Certified correlations of the spin-½ Heisenberg two-sublattice chain with a staggered field along z

Each cell n ∈ ℤ has spins aₙ and bₙ of length ½ (ħ = 1), and

H = Σₙ [aₙ·bₙ + bₙ·aₙ₊₁ + 0.5 aᶻₙ − 0.5 bᶻₙ].

Bound the mean of O = aᶻₙbᶻₙ, averaged over n, in every ground state, and then other correlations.

Bounds, including those on probabilities, are rounded outwards (lower ones down, upper ones up). Widths and probabilities come from the printed bounds.

The spectrum of O runs from −0.25 to 0.25. A matrix-product state of bond dimension χ = 16 has energy at most U = −1.22112 per cell. A ground state of H is a trial state for H + tΣₙO, so if that operator's energy is at least L(t), then t⟨O⟩ ≥ L(t) − U.

For t = 0.5, that operator is the sum of the translates of

K = 0.15 a₁·b₁ + 0.85 a₂·b₂ + 0.7 b₁·a₂ + 0.3 b₂·a₃ − 0.25 aᶻ₁ + 0.9 aᶻ₂ − 0.15 aᶻ₃ − 0.15 bᶻ₁ − 0.35 bᶻ₂ + 0.4 aᶻ₁bᶻ₁ + 0.1 aᶻ₂bᶻ₂.

The lowest sectors of K begin at −1.3314 for total Sᶻ = −½, −1.330 for ½ and −1.295 for 3/2. So ⟨O⟩ ≥ (−1.332 + 1.22112)/0.5 ≥ −0.222.

For t = −0.25, take

K = 0.22 a₁·b₁ + 0.78 a₂·b₂ + 0.76 b₁·a₂ + 0.24 b₂·a₃ − 0.14 aᶻ₁ + 0.76 aᶻ₂ − 0.12 aᶻ₃ − 0.18 bᶻ₁ − 0.32 bᶻ₂ + 0.1 aᶻ₁bᶻ₁ − 0.35 aᶻ₂bᶻ₂.

The lowest sectors of K begin at −1.174 for total Sᶻ = −½, −1.169 for ½ and −1.136 for 3/2. So ⟨O⟩ ≤ (−1.174 + 1.22112)/(−0.25) ≤ −0.188.

Averaged over translations, any state's density matrix on the consecutive sites a₁, b₁, a₂, b₂, a₃, b₃, a₄, b₄ (written a₁…b₄) has equal marginals on its first and last six spins. Minimizing the energy over all such matrices, at round values of t picked with hindsight from the optimization below, gives:

t | L(t) | ⟨O⟩
−0.2 | −1.18050 | ≤ −0.2031
−0.1 | −1.20075 | ≤ −0.2037
−0.05 | −1.21102 | ≤ −0.2020
0.05 | −1.23180 | ≥ −0.2136
0.1 | −1.24231 | ≥ −0.2119
0.2 | −1.26355 | ≥ −0.2122

With t optimized for each side, and shown rounded, the interval closes as follows. Each row rests on separate certificates, which are not printed. Widths are fractions of the operator's spectral range.

best cluster tried of each length, by L(0) | L(0) | best t (lower, upper) | ⟨O⟩ | width | time
a₁b₁a₂ | −1.319 | 7.0, −1.57 | −0.244 to −0.130 | 23% | 0.05 s
a₁…b₂ | −1.241 | 1.8, −0.83 | −0.234 to −0.163 | 14% | 0.07 s
a₁…a₃ | −1.2235 | 0.43, −0.33 | −0.219 to −0.194 | 5.0% | 0.1 s
a₁…b₃ | −1.2231 | 0.38, −0.30 | −0.218 to −0.195 | 4.6% | 0.2 s
a₁…a₄ | −1.22137 | 0.127, −0.116 | −0.2118 to −0.2037 | 1.6% | 0.5 s
a₁…b₄ | −1.22137 | 0.127, −0.116 | −0.2118 to −0.2037 | 1.6% | 1 s

Without any U, a₁…b₄ allows −0.25 to 0.25; with U = −0.99999 (χ = 1), −0.25 to −0.030; with U = −1.2193 (χ = 2), −0.219 to −0.195.

The same method bounds other means. The last two columns, from the density matrix that gives L(0) and from the trial state, are uncertified.

operator | spectral range | proved on a₁…b₄ | width | at L(0) | trial state
aₙ·bₙ | 1 | −0.419 to −0.394 | 2.5% | −0.407 | −0.406
aᶻₙ | 1 | −0.415 to −0.401 | 1.4% | −0.408 | −0.409
bᶻₙ | 1 | 0.401 to 0.415 | 1.4% | 0.408 | 0.409
aᶻₙbᶻₙ | 0.5 | −0.2118 to −0.2037 | 1.6% | −0.2079 | −0.2080
aˣₙbˣₙ + aʸₙbʸₙ | 1 | −0.209 to −0.188 | 2.1% | −0.199 | −0.198
aᶻₙaᶻₙ₊₁ | 0.5 | 0.1627 to 0.1727 | 2.0% | 0.1678 | 0.1681
aˣₙaˣₙ₊₁ + aʸₙaʸₙ₊₁ | 1 | 0.0424 to 0.0505 | 0.81% | 0.0464 | 0.0451
aᶻₙbᶻₙ₊₁ | 0.5 | −0.1732 to −0.1632 | 2.0% | −0.1683 | −0.1686
aˣₙbˣₙ₊₁ + aʸₙbʸₙ₊₁ | 1 | −0.033 to −0.014 | 1.9% | −0.024 | −0.020

These averages over n have consequences. The spins aₙ and bₙ are entangled for at least some n, as −0.394 < −0.25, the limit for separable states, and form a singlet with mean probability 64.4 to 66.9%.